A gap from dropping squares of the density: 6 electrons in 5 orbitals of dimethylamine with the three bonds at N in one plane

Dimethylamine (C₂H₇N, SMILES CNC, with its heavy atoms numbered from the left), with the three bonds at N in one plane. Bond lengths in Å: N–C3 1.45; C3–H9 1.10. We keep 6 electrons in 5 localized RHF/6-31G orbitals, and freeze the other 20. Filled in the mean field: 1 = σ(N–C3), 2 = σ(C3–H9), 3 = p(N). Empty: 4 = σ*(N–C3), 5 = σ*(C3–H9).
H = Σ h_pq E_pq + ½ Σ (pq|rs) (E_pq E_rs − δ_qr E_ps), where E_pq = a†_p↑ a_q↑ + a†_p↓ a_q↓. It is defined by these rounded integrals, in millihartree, with h_pq = h_qp and (pq|rs) = (qp|rs) = (rs|pq). Any others are small, and are set to zero.
h11 = −3358, h22 = −2636, h33 = −2602, h44 = −2355, h55 = −1798, h12 = −131, h13 = 23, h14 = −152, h15 = −27, h23 = 92, h24 = 109, h25 = −245, h34 = −5, h35 = −38, h45 = 58
(11|11) = 737, (11|22) = 390, (11|33) = 545, (11|44) = 669, (11|55) = 403, (22|22) = 683, (22|33) = 271, (22|44) = 425, (22|55) = 629, (33|33) = 642, (33|44) = 509, (33|55) = 280, (44|44) = 662, (44|55) = 438, (55|55) = 626
(12|12) = 13, (13|13) = 51, (14|14) = 168, (15|15) = 14, (23|23) = 3, (24|24) = 23, (25|25) = 157, (34|34) = 26, (35|35) = 11, (45|45) = 24
(11|12) = 16, (11|13) = 1, (11|14) = 62, (11|23) = −20, (11|24) = −33, (11|25) = 91, (11|34) = 1, (11|35) = 16, (11|45) = −10, (22|12) = 15, (22|13) = −19, (22|14) = −88, (22|15) = 23, (22|23) = 11, (22|24) = −6, (22|25) = −3, (22|34) = 3, (22|35) = −32, (22|45) = −14, (33|12) = 4, (33|13) = 4, (33|14) = 140, (33|15) = −6, (33|23) = −11, (33|24) = −23, (33|25) = 38, (33|34) = 1, (33|35) = 49, (33|45) = −8, (44|12) = 12, (44|13) = 1, (44|14) = 27, (44|15) = −2, (44|23) = −15, (44|24) = −24, (44|25) = 106, (44|34) = 1, (44|35) = 14, (44|45) = −3, (55|12) = 9, (55|13) = −11, (55|14) = −89, (55|15) = 17, (55|23) = 9, (55|24) = −2, (55|25) = −8, (55|34) = 2, (55|35) = −32, (55|45) = −6
(12|13) = −11, (12|14) = −9, (12|15) = 11, (12|23) = −2, (12|24) = −16, (12|25) = 9, (12|34) = −1, (12|45) = −15, (13|15) = −7, (13|23) = −2, (13|24) = 7, (13|25) = 4, (13|34) = 31, (13|35) = −1, (13|45) = 13, (14|15) = −5, (14|24) = −4, (14|25) = −37, (14|34) = −1, (14|35) = 29, (14|45) = −6, (15|24) = −13, (15|25) = −5, (15|34) = 3, (15|35) = −2, (15|45) = −17, (23|24) = 3, (23|25) = −15, (23|34) = −1, (23|35) = −1, (24|25) = −7, (24|34) = −1, (24|35) = −2, (24|45) = 20, (25|35) = 9, (25|45) = 7, (34|35) = −1, (34|45) = 3

The aim is a proved window on the lowest singlet level, with a gap that comes from an operator below H whose levels can be written down. The exact low levels and their states were computed first, by diagonalization. No proof relies on them, but they were used to pose the problem, and help to choose where to start, which bounds to try or keep and when to stop. A ket such as |22ud0⟩ is the normalized, spin-adapted configuration with those occupations n1, n2, …, where u and d are single electrons that raise and lower the running spin by ½ (Condon–Shortley phases, creators in orbital order). Numbers are shown rounded, so 0.00 need not be exactly zero, and bounds are rounded outwards. Any number whose inputs aren't all shown comes from unrounded values, and a list of the lowest or largest may stop within a tie.

Setting up
E₁ ≤ E₂ ≤ … are the levels of H on the 50 singlet configurations of 6 electrons.
Measure energies from ⟨22200|H|22200⟩ = 2h11 + 2h22 + 2h33 + (11|11) + (22|22) + (33|33) + 4(11|22) + 4(11|33) + 4(22|33) − 2(12|12) − 2(13|13) − 2(23|23) = −2·3358 − 2·2636 − 2·2602 + 737 + 683 + 642 + 4·390 + 4·545 + 4·271 − 2·13 − 2·51 − 2·3 = −10440. The mean field of |22200⟩, F_pq = h_pq + Σ_r n_r [(pq|rr) − ½(pr|rq)], has F11 = −815, F22 = −647, F33 = −382, F44 = 634, F55 = 644, F12 = −90, F13 = −8 and F23 = 63, with the rest at most 7 in size.
The lowest diagonal energies:
  |22200⟩ at 0
  ⟨22ud0|H|22ud0⟩ = F44 − F33 − (33|44) + 2(34|34) = 634 + 382 − 509 + 2·26 = 559 (p(N) → σ*(N–C3))
  ⟨22u0d|H|22u0d⟩ = F55 − F33 − (33|55) + 2(35|35) = 644 + 382 − 280 + 2·11 = 768 (p(N) → σ*(C3–H9))
  ⟨2u2d0|H|2u2d0⟩ = F44 − F22 − (22|44) + 2(24|24) = 634 + 647 − 425 + 2·23 = 902 (σ(C3–H9) → σ*(N–C3))
  |2u20d⟩ at 976, |u220d⟩ at 1084

A trial state for E₁
Let ψ be the normalized lowest state in a trial space of selected configurations, with the mean μ (an upper bound), the residual r = (H − μ)ψ and the variance σ² = |r|². Select |22200⟩. Then μ = 0.0 and σ² = 62100. Adding a configuration f, with residual r and Δ = H_ff − μ, should lower μ by the second-order gain √(Δ²/4 + r²) − Δ/2 ≈ r²/Δ. Each addition cancels its share of σ², but brings new residuals.
Candidates to add:
  |20202⟩ (σ(C3–H9)² → σ*(C3–H9)²): r = 157, Δ = 1689, gain 14, share 40%
  |u2udd⟩: r = −45, Δ = 1850.5, gain 1.1, share 3%
  |ud2ud⟩: r = 50, Δ = 1660, gain 1.5, share 4%
  |02220⟩ (σ(N–C3)² → σ*(N–C3)²): r = 168, Δ = 1957, gain 14, share 45%
Add |20202⟩ and |02220⟩, the best two of these for μ. Then μ = −28.57 and σ² = 9010. If the first level is E and the second is at least β > μ, then ⟨(H − E)(H − β)⟩ ≥ 0 gives Temple's bound E ≥ μ − σ²/(β − μ), whose last term is the loss.

Dropping every square
For any occupations ν, put ρ_pp = n_p − ν_p and, for p < q, ρ_pq = E_pq + E_qp. With a and b running over these pairs, H = c + Σ u_a ρ_a + W, where W = ½ Σ (a|b) ρ_a ρ_b and u_pq = h_pq + Σ_r [ν_r (pq|rr) − ½(pr|rq)]. Any part of W with a positive definite matrix is a sum of squares and can be dropped, as in Onsager's argument.
Take ν from |22200⟩, so that u_pq = F_pq + ½ Σ_r (ν_r − 1)(pr|rq):
  u11 = −815 + ½(737 + 13 + 51 − 168 − 14) = −505.5
  u22 = −647 + ½(13 + 683 + 3 − 23 − 157) = −387.5
  u33 = −382 + ½(51 + 3 + 642 − 26 − 11) = −52.5
  u44 = 634 + ½(168 + 23 + 26 − 662 − 24) = 399.5
  u55 = 644 + ½(14 + 157 + 11 − 24 − 626) = 410
  u14 = −1 + ½(62 − 16 + 31 − 27 + 17) = 32.5
  u35 = 1 + ½(−7 − 15 + 49 − 3 + 32) = 29
  u12 = −71, u13 = −5, u15 = −2.5, u23 = 53.5, u24 = 1.5, u25 = −2.5, u34 = 2.5, u45 = 5
There W has the mean ½ Σ (pq|pq)⟨ρ_pq²⟩ = 168 + 14 + 23 + 157 + 26 + 11 = 399, so c = −399. The rounded matrix (a|b) is positive definite, by an exact check, once 1.5 is added to each (pq|pq) with p < q. As ρ_pq² ≤ 4, this shows that W ≥ −½·1.5·4·10 = −30. That leaves the one-electron operator 1462 + Σ u_pq E_pq. Rotating the orbitals to diagonalize u turns its diagonal into −540.5, −362.7, −45.4, 398.7 and 413.8. The lowest fillings in this sector:
  22200, one singlet: 1462 − 2·540.5 − 2·362.65 − 2·45.36 = −435.0
  22110, one singlet: −435.0 + 45.4 + 398.7 = 9.1
  22101, one singlet: −435.0 + 45.36 + 413.76 = 24.1
So E₁ ≥ −435 and E₂ ≥ 9. With β = 9, E₁ ≥ −28.57 − 9010/37.6 = −269.

Keeping the Coulomb terms
For a diagonal bound, keep back C = ½κ Σ (pp|qq) ρ_pp ρ_qq − ½η Σ ρ_pp² from W, and borrow ½ε ρ_pq² for each p < q, with ε large enough that the rest is positive definite given Σ ρ_pp = 0. Since ρ_pq is at most m = 2 − |n_p + n_q − 2| in size, H is at least the diagonal B = c + Σ u_pp ρ_pp + C − Σ |u_pq| m − ½ε Σ m². Scan 21 pairs of κ and η. With β for level 2 of B, these rows have the best pair and some others:
  κ = 0 and η = 0: ε = 1.5, β = −147
  κ = 0.5 and η = 0: ε = 41, β = −386
  κ = 0.8 and η = 0: ε = 299, β = −3496.5
  κ = 1 and η = 5: ε = 10037, β = −139804
  κ = 1 and η = 10: ε = 4946, β = −68540
  κ = 1 and η = 20: ε = 2400.5, β = −32923
  κ = 1 and η = 40: ε = 1128.5, β = −15155
With κ = 0 and η = 0, an exact check allows ε = 1.5, and B is lowest in this sector for these occupations:
  22200, one singlet: −399 + 0 + 0 − 141 − 18 = −558
  22101, one singlet: −399 + 462.5 + 0 − 197 − 13.5 = −147
  22110, one singlet: −399 + 452 + 0 − 141.5 − 13.5 = −102
So E₁ ≥ −558 and E₂ ≥ −147. With β = −147, which isn't above μ, there's no bound yet.
Keeping squares within bonds was also tried, and gives β = −26 (computed), so it isn't used. Treating the lowest few configurations exactly was also tried, and gives β = 297 in the best try (computed), but the simpler bounds above are kept.

Improving the trial state for E₁
Candidates to add:
  |22020⟩: r = 0.992·26 − 0.084·51 = 21.5, Δ = 1381, gain 0.335, share 5%
  |2ud02⟩: r = −0.992·12.73 − 0.091·86 = −20.5, Δ = 1596, gain 0.26, share 5%
  |20220⟩: r = 0.9923·23 − 0.0907·24 − 0.084·13 = 19.6, Δ = 2282, gain 0.17, share 4%
  |u2udd⟩ (σ(N–C3) p(N) → σ*(N–C3) σ*(C3–H9)): r = −0.992·45.03 + 0.084·50 = −40.5, Δ = 1879, gain 0.87, share 18%
  |u2dud⟩: r = −0.992·32 + 0.084·3 = −31.5, Δ = 1810, gain 0.55, share 11%
  |uu2dd⟩ (σ(N–C3) σ(C3–H9) → σ*(N–C3) σ*(C3–H9)): r = 0.992·42 − 0.091·64 − 0.084·64 = 30, Δ = 1977, gain 0.46, share 10%
  |ud2ud⟩: r = 0.992·50 − 0.091·7 − 0.084·7 = 48, Δ = 1689, gain 1.4, share 26%
  |00222⟩ (σ(N–C3)² σ(C3–H9)² → σ*(N–C3)² σ*(C3–H9)²): r = −0.0907·168 − 0.084·157 = −28.4, Δ = 3675, gain 0.22, share 9%
Add all but |2ud02⟩ and |20220⟩, the best six of these for the window. Then μ = −32.1 and σ² = 2040. So E₁ ≥ −32.07 − 2040/41.1 = −82. Choosing by gain gives μ = −32.1, σ² = 2530, E₁ ≥ −94. From here, aim for a window of at most 2 on E₁.
The largest |r| are 22 on |2ud02⟩, 20 on |20220⟩ and 17 on |ud202⟩. Totals above each cut:
  above 10: six configurations, gain 0.82, share 79%
  above 5: 10 configurations, gain 0.99, share 92%
  above 3: 16 configurations, gain 1.0, share 97%
  above 2: 23 configurations, gain 1.1, share 99.5%
This step's goal is to bring the window on E₁ below 1.8. Of the cuts on |r| that were tried (20, 10, 5 and 3), take the highest that meets the goal. Add all above 3, and then any whose new residuals are above it, which takes the trial space from nine to 32 configurations. Then μ = −33.23 and σ² = 25.1. So E₁ ≥ −33.228 − 25.1/42.2 = −33.83.

Result
So E₁ lies in [−33.83, −33.22], a window of 0.61. Diagonalization gives E₁ = −33.242 and E₂ = 508 (computed).
Temple's loss with each β, for the states with σ² = 9010 and 25.1:
  no squares kept, β = 9: 240 and 0.59
  Coulomb terms, β = −147: no bound
  the exact E₂, β = 508: 17 and 0.046

A second case: 6 electrons in 5 orbitals of dimethylamine with the three bonds at N each 24° out of plane

Dimethylamine (C₂H₇N, SMILES CNC, with its heavy atoms numbered from the left), with the three bonds at N each 24° out of plane. Bond lengths in Å: N–C3 1.45; C3–H9 1.10. We keep 6 electrons in 5 localized RHF/6-31G orbitals, and freeze the other 20. Filled in the mean field: 1 = σ(N–C3), 2 = σ(C3–H9), 3 = sp(N). Empty: 4 = σ*(N–C3), 5 = σ*(C3–H9).
Now H has these integrals:
h11 = −3309, h22 = −2614, h33 = −2695, h44 = −2333, h55 = −1780, h12 = −128, h13 = −130, h14 = −146, h15 = −10, h23 = 91, h24 = 99, h25 = −248, h34 = −98, h35 = −39, h45 = 51
(11|11) = 734, (11|22) = 393, (11|33) = 513, (11|44) = 664, (11|55) = 407, (22|22) = 683, (22|33) = 247, (22|44) = 418, (22|55) = 629, (33|33) = 736, (33|44) = 499, (33|55) = 262, (44|44) = 653, (44|55) = 432, (55|55) = 626
(12|12) = 14, (13|13) = 34, (14|14) = 170, (15|15) = 16, (23|23) = 3, (24|24) = 22, (25|25) = 157, (34|34) = 31, (35|35) = 11, (45|45) = 24
(11|12) = 18, (11|13) = 18, (11|14) = 50, (11|15) = −6, (11|23) = −19, (11|24) = −33, (11|25) = 93, (11|34) = 35, (11|35) = 12, (11|45) = −9, (22|12) = 16, (22|13) = −15, (22|14) = −91, (22|15) = 26, (22|23) = 2, (22|24) = −4, (22|25) = −5, (22|34) = 22, (22|35) = −32, (22|45) = −10, (33|12) = −1, (33|13) = 37, (33|14) = 144, (33|15) = −11, (33|23) = −6, (33|24) = −21, (33|25) = 39, (33|34) = 4, (33|35) = 58, (33|45) = −6, (44|12) = 13, (44|13) = 11, (44|14) = 28, (44|15) = −7, (44|23) = −15, (44|24) = −23, (44|25) = 104, (44|34) = 27, (44|35) = 13, (44|45) = −1, (55|12) = 9, (55|13) = −10, (55|14) = −92, (55|15) = 18, (55|23) = 3, (55|25) = −8, (55|34) = 22, (55|35) = −30, (55|45) = −2
(12|13) = −9, (12|14) = −10, (12|15) = 12, (12|23) = −3, (12|24) = −16, (12|25) = 11, (12|34) = 1, (12|35) = −2, (12|45) = −14, (13|14) = 16, (13|15) = −7, (13|23) = −1, (13|24) = 4, (13|25) = 1, (13|34) = 26, (13|35) = 3, (13|45) = 9, (14|15) = −7, (14|23) = 2, (14|24) = −5, (14|25) = −38, (14|34) = −6, (14|35) = 27, (14|45) = −9, (15|23) = −1, (15|24) = −13, (15|25) = −6, (15|34) = 2, (15|35) = −4, (15|45) = −17, (23|24) = 4, (23|25) = −14, (23|34) = −3, (23|45) = 1, (24|25) = −7, (24|34) = −2, (24|35) = −1, (24|45) = 19, (25|34) = 7, (25|35) = 7, (25|45) = 9, (34|35) = −4, (34|45) = 3, (35|45) = 1

The aim is a proved window on the lowest singlet level, with a gap that comes from an operator below H whose levels can be written down. Again the exact levels and states were used to pose the problem, and help to choose where to start, which bounds to try or keep and when to stop.

Setting up
E₁ ≤ E₂ ≤ … are the levels of H on the 50 singlet configurations of 6 electrons.
Measure energies from ⟨22200|H|22200⟩ = 2h11 + 2h22 + 2h33 + (11|11) + (22|22) + (33|33) + 4(11|22) + 4(11|33) + 4(22|33) − 2(12|12) − 2(13|13) − 2(23|23) = −2·3309 − 2·2614 − 2·2695 + 734 + 683 + 736 + 4·393 + 4·513 + 4·247 − 2·14 − 2·34 − 2·3 = −10573. The mean field of |22200⟩ has F11 = −811, F22 = −668, F33 = −476, F44 = 606, F55 = 632, F12 = −95, F13 = −102, F23 = 58 and F45 = 19, with the rest at most 1 in size.
The lowest diagonal energies:
  |22200⟩ at 0
  ⟨22ud0|H|22ud0⟩ = F44 − F33 − (33|44) + 2(34|34) = 606 + 476 − 499 + 2·31 = 645 (sp(N) → σ*(N–C3))
  ⟨22u0d|H|22u0d⟩ = F55 − F33 − (33|55) + 2(35|35) = 632 + 476 − 262 + 2·11 = 868 (sp(N) → σ*(C3–H9))
  ⟨2u2d0|H|2u2d0⟩ = F44 − F22 − (22|44) + 2(24|24) = 606 + 668 − 418 + 2·22 = 900 (σ(C3–H9) → σ*(N–C3))
  |2u20d⟩ at 985

A trial state for E₁
Select |22200⟩. Then μ = 0.0 and σ² = 63400.
Candidates to add:
  |20202⟩ (σ(C3–H9)² → σ*(C3–H9)²): r = 157, Δ = 1707, gain 14, share 39%
  |u2udd⟩: r = −43.3, Δ = 1922, gain 0.975, share 3%
  |ud2ud⟩: r = 51, Δ = 1644.5, gain 1.6, share 4%
  |02220⟩ (σ(N–C3)² → σ*(N–C3)²): r = 170, Δ = 1905, gain 15, share 46%
Add |20202⟩ and |02220⟩, the best two of these for μ. Then μ = −29.1 and σ² = 9900.

Dropping every square
Take ν from |22200⟩, so that u_pq = F_pq + ½ Σ_r (ν_r − 1)(pr|rq):
  u11 = −811 + ½(734 + 14 + 34 − 170 − 16) = −513
  u22 = −668 + ½(14 + 683 + 3 − 22 − 157) = −407.5
  u33 = −476 + ½(34 + 3 + 736 − 31 − 11) = −110.5
  u44 = 606 + ½(170 + 22 + 31 − 653 − 24) = 379
  u55 = 632 + ½(16 + 157 + 11 − 24 − 626) = 399
  u12 = −95 + ½(18 + 16 − 1 + 5 + 6) = −73
  u13 = −102 + ½(18 − 3 + 37 + 6 + 4) = −71
  u14 = 0 + ½(50 − 16 + 26 − 28 + 17) = 24.5
  u35 = 0 + ½(−7 − 14 + 58 − 3 + 30) = 32
  u15 = −0.5, u23 = 49, u24 = −1.5, u25 = −3, u34 = −2, u45 = 11.5
There W has the mean ½ Σ (pq|pq)⟨ρ_pq²⟩ = 170 + 16 + 22 + 157 + 31 + 11 = 407, so c = −407. The rounded matrix (a|b) is positive definite, by an exact check, once 1 is added to each (pq|pq) with p < q. As ρ_pq² ≤ 4, this shows that W ≥ −½·1·4·10 = −20. That leaves the one-electron operator 1635 + Σ u_pq E_pq. Rotating the orbitals to diagonalize u turns its diagonal into −554.9, −390.3, −88.6, 374.9 and 405.8. The lowest fillings in this sector:
  22200, one singlet: 1635 − 2·554.86 − 2·390.35 − 2·88.56 = −432.5
  22110, one singlet: −432.54 + 88.56 + 374.93 = 30.95
  22101, one singlet: −432.5 + 88.6 + 405.8 = 61.9
So E₁ ≥ −433 and E₂ ≥ 30. With β = 30, E₁ ≥ −29.1 − 9900/59.1 = −197.

Keeping the Coulomb terms
Scan 21 pairs of κ and η. With β for level 2 of B, these rows have the best pair and some others:
  κ = 0 and η = 0: ε = 1, β = −159.5
  κ = 0.5 and η = 0: ε = 38.5, β = −367
  κ = 0.8 and η = 0: ε = 288, β = −3334
  κ = 1 and η = 5: ε = 10653, β = −148410
  κ = 1 and η = 10: ε = 5252.5, β = −72813
  κ = 1 and η = 20: ε = 2552.5, β = −35033
  κ = 1 and η = 40: ε = 1203, β = −16180
With κ = 0 and η = 0, an exact check allows ε = 1, and B is lowest in this sector for these occupations:
  22200, one singlet: −407 + 0 + 0 − 127 − 12 = −546
  22101, one singlet: −407 + 509.5 + 0 − 253 − 9 = −159.5
  22110, one singlet: −407 + 489.5 + 0 − 200.5 − 9 = −127
So E₁ ≥ −546 and E₂ ≥ −160. With β = −160, which isn't above μ, there's no bound yet.

Giving the squares back to the lowest configurations
On |22200⟩, |22u0d⟩ and |22ud0⟩, B is −546, −159.5 and −127, whereas H_ff is 0, 868 and 645. On the rest, B ≥ 139. Of six such sets of lowest configurations that were tried, this one best combines a wide gap with a small matrix.
Let i and j run over a model space, and on the span of the other configurations let H be at least a diagonal matrix with entries b_f > e. Completing the square in their amplitudes folds them into the effective Hamiltonian M_ij = H_ij − Σ_f H_if H_fj/(b_f − e) (Löwdin's partitioning). As H − e has no more negative eigenvalues than M − e, and M falls as e rises, level k is at least the lesser of e and M's k-th eigenvalue.
Fold into |22200⟩, |22u0d⟩ and |22ud0⟩, with b_f = B_f and e = 130. This e is a round value near the best one, which was found numerically. The largest terms:
  |22002⟩: couplings 11, −124, 1.4; H_ff = 2552, b_f − e = 91
  |2u2d0⟩: couplings 0, −3, −47; H_ff = 900, b_f − e = 9.5
  |u22d0⟩: couplings 0, 45, 79; H_ff = 1093, b_f − e = 67.5
  |u2udd⟩: couplings −43, 236, 20; H_ff = 1922, b_f − e = 441
  |u2dud⟩: couplings −29, 197, 5.7; H_ff = 1810, b_f − e = 441
Then:
  M11 = 0 − 170²/805 − 157²/738 − 31²/156 − … = −92
  M22 = 868 − 124²/91 − 236²/441 − 197²/441 − … = 271
  M33 = 645 − 47²/9.5 − 79²/67.5 − 142²/483.5 − … = 209
  M23 = 17 − 45·79/67.5 + 47·13/34 − 3·47/9.5 + … = −39
  M12 = 0 + 43·236/441 + 11·124/91 + 29·197/441 + … = 46
M's lower triangle:
  |22200⟩: −91.5
  |22u0d⟩: 46, 271
  |22ud0⟩: −6, −39, 209
Its eigenvalues are −97, 191 and 295. So E₂ ≥ 130. With β = 130, E₁ ≥ −29.1 − 9900/159 = −92.
Keeping squares within bonds was also tried, and gives β = −75 (computed), so it isn't used.

Improving the trial state for E₁
Candidates to add:
  |22020⟩: r = 0.992·31 − 0.087·34 = 27.8, Δ = 1648, gain 0.47, share 8%
  |u2d20⟩: r = 0.0872·130 + 0.992·8.5 = 19.8, Δ = 1603, gain 0.24, share 4%
  |u2udd⟩ (σ(N–C3) sp(N) → σ*(N–C3) σ*(C3–H9)): r = −0.992·43.3 + 0.087·46.8 = −38.88, Δ = 1951, gain 0.77, share 15%
  |u2dud⟩: r = −0.992·29 + 0.087·9 = −28, Δ = 1839, gain 0.43, share 8%
  |uu2dd⟩ (σ(N–C3) σ(C3–H9) → σ*(N–C3) σ*(C3–H9)): r = 0.992·43.3 − 0.090·66 − 0.087·66 = 31.3, Δ = 1963, gain 0.50, share 10%
  |ud2ud⟩: r = 0.992·51 − 0.090·10 − 0.087·10 = 49, Δ = 1674, gain 1.4, share 24%
  |ud202⟩: r = 0.0897·123 + 0.992·8.5 = 19.5, Δ = 1906, gain 0.20, share 4%
  |00222⟩ (σ(N–C3)² σ(C3–H9)² → σ*(N–C3)² σ*(C3–H9)²): r = −0.090·170 − 0.087·157 = −29, Δ = 3641, gain 0.23, share 8%
Add all but |u2dud⟩ and |ud202⟩, the best six of these for the window. Then μ = −32.7 and σ² = 2890. So E₁ ≥ −32.66 − 2890/162.7 = −50.5. Choosing by gain gives μ = −32.7, σ² = 3340, E₁ ≥ −53.3. Choosing by share gives μ = −32.7, σ² = 2920, E₁ ≥ −50.7. From here, aim for a window of at most 10 on E₁.
The largest |r| are 25 on |u2dud⟩, 19 on |20220⟩ and 18 on |2ud02⟩. Totals above each cut:
  above 20: one configuration, gain 0.33, share 21%
  above 10: nine configurations, gain 1.3, share 86%
  above 5: 14 configurations, gain 1.4, share 95%
This step's goal is to bring the window on E₁ below 9.2. Of the cuts on |r| that were tried (20 and 10), take the highest that meets the goal. Add all above 10, which takes the trial space from nine to 18 configurations. Then μ = −34.05 and σ² = 566. So E₁ ≥ −34.05 − 566/164 = −37.51.

Result
So E₁ lies in [−37.51, −34.05], a window of 3.46. Diagonalization gives E₁ = −34.330 and E₂ = 571 (computed).
Temple's loss with each β, for the states with σ² = 9900 and 566:
  no squares kept, β = 30: 170 and 8.8
  Coulomb terms, β = −160: no bound
  folding, β = 130: 62 and 3.5
  the exact E₂, β = 571: 16 and 0.94